Lower bounds from spin-reflection positivity for an open chain of 12 sites in the extended Hubbard model

The 12 sites have one orbital each, and the 11 bonds are 1–2–…–12. The Hamiltonian is H = −t Σ hᵢⱼ + U Σ nᵢ↑nᵢ↓ + V Σ (nᵢ − 1)(nⱼ − 1), where hᵢⱼ = Σσ (c†ᵢσ cⱼσ + h.c.) hops along a bond. Here t = 1, U = 6 and V = 2 on the bonds, so energies are in units of t.

E(M) is the lowest energy of this finite lattice model with 12 electrons and Sᶻ = M, that is, with total spin at least M. We certify these energies and the spin gap.

Bounds are rounded outwards (lower ones down, upper ones up), unless marked ≈. Differences and percentages come from the printed numbers.

Sites 1, 3, 5, 7, 9 and 11 form one sublattice, against six in the other, and we start from half the difference, M = 0. Exchange particles and holes for the down spins, with a sign on one sublattice. A state becomes a 924×924 matrix W, indexed by the occupations a of six up electrons and b of six down holes. H acts as L(W) = TW + WT + D∘W, where T is the spinless hopping, ∘ multiplies entries, and D(a, b) = ½Σᵢⱼ Vᵢⱼ(aᵢ − bᵢ)(aⱼ − bⱼ) with Vᵢᵢ = 6. Moving one electron from site 1 to 2 costs D = 6 − 2 = 4. The matrix V has no eigenvalue below 2.11, so the cross term −a·Vb is minus a Gram matrix.

Replacing a Hermitian W by |W| can't raise that term and changes no other, so some lowest state has W₀ ⪰ 0 (Lieb). If W ≻ 0 and L(W) ⪰ eW, then E(0) tr(W₀W) = tr(W₀L(W)) ≥ e tr(W₀W). This matrix form of Barta's bound needs only 924×924 factorizations for 853,776 amplitudes. The one-electron levels are ±1.942, ±1.771, ±1.497, ±1.136, ±0.709 and ±0.241. W = 1 has L(W) = 2T, so the lowest six give e ≈ 2×(−7.296) = −14.592. The best determinant found gives −5.07770 and a converged Lanczos vector −6.39403. Errors below are measured from the latter, as shares of the correlation energy between the two, 1.31633.

The matrix exp(−βT) is a projected spin-density-wave state, and multiplying its entries by exp(−gD), a Jastrow factor, keeps it positive. With tr W² = 1 and δ = 10⁻⁷ added to the diagonal, the largest e and the Rayleigh quotient bracket E(0) (a dash is below −100):

β | g = 0 | g = 0.05 | g = 0.1 | g = 0.2 | g = 0.3
0.3 | [−8.6, −4.7] | [−9.3, −4.2] | [−10.1, −3.7] | [−11.3, −2.7] | [−12.3, −1.9]
0.5 | [−18, −5.42] | [−7.9, −5.3] | [−8.2, −5.0] | [−9.8, −4.0] | [−11.1, −3.0]
0.7 | [−48, −5.1] | [−18, −5.65] | [−7.5, −5.70] | [−8.7, −4.9] | [−10.2, −3.8]
1.5 | [–, −3.0] | [−59, −4.6] | [−24, −5.64] | [−9.1, −6.15] | [−9.0, −5.39]
3 | [–, −1.9] | [−78, −3.7] | [−36, −4.9] | [−16.2, −6.05] | [−12.0, −5.68]
10 | [–, −1.6] | [−90, −3.4] | [−49, −4.6] | [−24, −5.80] | [−17, −5.62]

The best lower bound here, at β = 0.7 and g = 0.1, errs by 84%, and the best upper bound, at β = 1.5 and g = 0.2, by 19%. Lanczos vectors grown from W = 1 needn't be positive, so δ is tuned for their lower bounds.

steps | least eigenvalue of W | δ | E(0) ≥ | error | E(0) ≤ | error
4 | −0.02 | 0.1 | −9.95 | 270% | −5.248 | 87%
8 | −0.01 | 0.1 | −9.17 | 211% | −6.161 | 18%
12 | −0.007 | 0.1 | −10.42 | 306% | −6.342 | 4.0%
16 | −0.005 | 0.1 | −10.88 | 341% | −6.382 | 0.91%
24 | −6×10⁻⁴ | 0.003 | −9.27 | 218% | −6.39342 | 0.046%
32 | −6×10⁻⁵ | 0.001 | −8.46 | 157% | −6.39402 | 0.00076%

After 111 Lanczos steps, W's eigenvalues begin 0.596, 0.364, 0.265, 0.221 and 0.197, and 20 of the 924 are below 10⁻⁷. With δ = 10⁻¹⁰ it proves −6.39405 ≤ E(0) ≤ −6.39403, in 11 s. Other sectors go the same way.

M | size of W | free electrons | E(M) ≥ | E(M) ≤ | E(M) − E(M − 1)
0 | 924 | −14.592 | −6.3941 | −6.3940 | –
1 | 792 | −14.110 | −6.1597 | −6.1596 | [0.2343, 0.2345]
2 | 495 | −12.692 | −5.4568 | −5.4567 | [0.7028, 0.7030]
3 | 220 | −10.420 | −4.3852 | −4.3851 | [1.0715, 1.0717]
4 | 66 | −7.426 | −3.0566 | −3.0565 | [1.3285, 1.3287]
5 | 12 | −3.884 | −1.5691 | −1.5690 | [1.4874, 1.4876]
6 | 1 | 0.000 | 0.0000 | 0.0000 | [1.5690, 1.5691]

So the ground state is a singlet, and the lowest state of higher spin is 0.2343 to 0.2345 above it, against 0.482 for free electrons.